Ground-state positivity for the transverse-field Ising model on an open chain of four sites

Each site has a spin ½ with Pauli matrices X, Y, Z, and a string is a product of these. Without a trial state, bound ⟨O⟩ from below in every ground state, for
  (a) H = Z₁Z₂ + Z₂Z₃ + 2Z₃Z₄ − 2X₁ − X₂ − 2X₃ − 2X₄
    O = −Z₁Z₂
  (b) H = 4Z₁Z₂ + 4Z₂Z₃ + 4Z₃Z₄ − 3X₁ − 3X₂ − 3X₃ − 3X₄
    O = −Z₃Z₄
  (c) H = −3Z₁Z₂ − 2Z₂Z₃ − 3Z₃Z₄ − X₁ − X₂ − X₃ − X₄
    O = X₁
  (d) H = −Z₁Z₂ − Z₂Z₃ − Z₃Z₄ − 2X₁ − 2X₂ − 2X₃ − 2X₄
    O = X₄

Lower bounds are rounded down. Percentages come from the rounded numbers as printed.

(a) No operator A can lower a ground state's energy E₀, so ⟨A†[H, A]⟩ = ⟨A†(H − E₀)A⟩ ≥ 0. Write Re for the Hermitian part. Squares have nonnegative means in any state. A commutator with H has mean 0 in any eigenstate. Take
  A₁ = 3X₁ − iY₁Z₂
    [H, A₁] = 6iY₁Z₂ − 2X₁ − 4Z₁Z₂ + 2Y₁Y₂
    Re(A₁†[H, A₁]) = −12 − 20Z₁Z₂ + 4X₁ + 2X₂
  A₂ = 3 − 2X₁ − X₂ + iY₁Z₂
    A₂†A₂ = 15 − 12X₁ − 6X₂ + 4X₁X₂ + 4Z₁Z₂ − 2Y₁Y₂
  i[H, Y₁Z₂]/2 = X₁ + 2Z₁Z₂ − Y₁Y₂, whose mean is 0
Let W = 4Re(A₁†[H, A₁]) + A₂†A₂ − 2(i[H, Y₁Z₂]/2), and compare it with O term by term:
operator | coefficient in W | in 80·O
Z₁Z₂ | 4·(−20) + 4 − 2·2 = −80 | −80
X₁ | 4·4 − 12 − 2 = 2 | 0
X₂ | 4·2 − 6 = 2 | 0
X₁X₂ | 4 | 0
Y₁Y₂ | −2 − 2·(−1) = 0 | 0
1 | 4·(−12) + 15 = −33 | 0
So 80·O = W + 33 − 2X₁ − 2X₂ − 4X₁X₂. As ⟨W⟩ ≥ 0 and no string's mean exceeds 1 in size, ⟨O⟩ ≥ (33 − 2 − 2 − 4)/80 = 5/16 = 0.3125.

Numerically (uncertified) the mean is 0.327, of which the bound proves 96%.

(b) Take
  A₁ = 4X₃ − 2iY₃Z₄ − iZ₂Y₃
    [H, A₁] = 32iZ₂Y₃ − 24Z₂X₃Z₄ − 24X₃ + 32iY₃Z₄ + 6Y₂Y₃ − 12Z₃Z₄ − 6Z₂Z₃ + 12Y₃Y₄
    Re(A₁†[H, A₁]) = −192 − 200Z₂Z₃ − 192Z₂Z₄ − 200Z₃Z₄ + 6X₂ + 30X₃ + 24X₄ + 24Z₂X₃Z₄
  A₂ = 7X₄ − 4iZ₃Y₄ − X₃X₄
    [H, A₂] = −8iZ₂Y₃X₄ + 56iZ₃Y₄ − 32X₄ + 24Y₃Y₄ − 24Z₃Z₄
    Re(A₂†[H, A₂]) = −448 − 8Z₂Z₃ − 496Z₃Z₄ + 128X₃ + 96X₄ − 32Z₂X₃Z₄ − 24Y₃Y₄
  A₃ = 4 + 6Z₃Z₄ + 2Z₂Z₃ + 3Z₂Z₄ − 5iY₃Z₄
    A₃†A₃ = 90 + 60Z₃Z₄ + 52Z₂Z₃ + 48Z₂Z₄ − 60X₃ − 20Z₂X₃Z₄
  i[H, Y₃Z₄]/2 = 4Z₂X₃Z₄ + 4X₃ + 3Z₃Z₄ − 3Y₃Y₄, whose mean is 0
  i[H, Z₃Y₄]/2 = 4X₄ − 3Y₃Y₄ + 3Z₃Z₄, whose mean is 0
Let W = Re(A₁†[H, A₁]) + Re(A₂†[H, A₂]) + 4A₃†A₃ + 22(i[H, Y₃Z₄]/2) − 30(i[H, Z₃Y₄]/2):
operator | in W | in 480·O
Z₃Z₄ | −200 − 496 + 4·60 + 22·3 − 30·3 = −480 | −480
Z₂Z₃ | −200 − 8 + 4·52 = 0 | 0
Z₂Z₄ | −192 + 4·48 = 0 | 0
X₂ | 6 | 0
X₃ | 30 + 128 + 4·(−60) + 22·4 = 6 | 0
X₄ | 24 + 96 − 30·4 = 0 | 0
Z₂X₃Z₄ | 24 − 32 + 4·(−20) + 22·4 = 0 | 0
Y₃Y₄ | −24 + 22·(−3) − 30·(−3) = 0 | 0
1 | −192 − 448 + 4·90 = −280 | 0
So 480·O = W + 280 − 6X₂ − 6X₃. Thus ⟨O⟩ ≥ (280 − 6 − 6)/480 = 67/120 ≥ 0.5583.

Numerically the mean is 0.637, of which the bound proves 88%.

(c) Take
  A₁ = Y₁ + 3iZ₁
    [H, A₁] = 6iX₁Z₂ − 2iZ₁ − 6Y₁
    Re(A₁†[H, A₁]) = −12 + 6Z₁Z₂ + 20X₁
Let W = Re(A₁†[H, A₁]):
operator | in W | in 20·O
X₁ | 20 | 20
Z₁Z₂ | 6 | 0
1 | −12 | 0
So 20·O = W + 12 − 6Z₁Z₂. Thus ⟨O⟩ ≥ (12 − 6)/20 = 3/10 = 0.3.

Numerically the mean is 0.380, of which the bound proves 79%.

(d) Take
  A₁ = 6Y₄ + 7iZ₄
    [H, A₁] = 12iZ₃X₄ − 24iZ₄ − 28Y₄
    Re(A₁†[H, A₁]) = −336 + 72Z₃Z₄ + 340X₄
  A₂ = 9Y₄ + 8iZ₄ − 4iZ₃X₄
    A₂†A₂ = 161 − 144X₄ − 72Z₃Z₄
Let W = Re(A₁†[H, A₁]) + A₂†A₂:
operator | in W | in 196·O
X₄ | 340 − 144 = 196 | 196
Z₃Z₄ | 72 − 72 = 0 | 0
1 | −336 + 161 = −175 | 0
So 196·O = W + 175. As ⟨W⟩ ≥ 0, ⟨O⟩ ≥ 25/28 ≥ 0.8928.

Numerically the mean is 0.968, of which the bound proves 92%.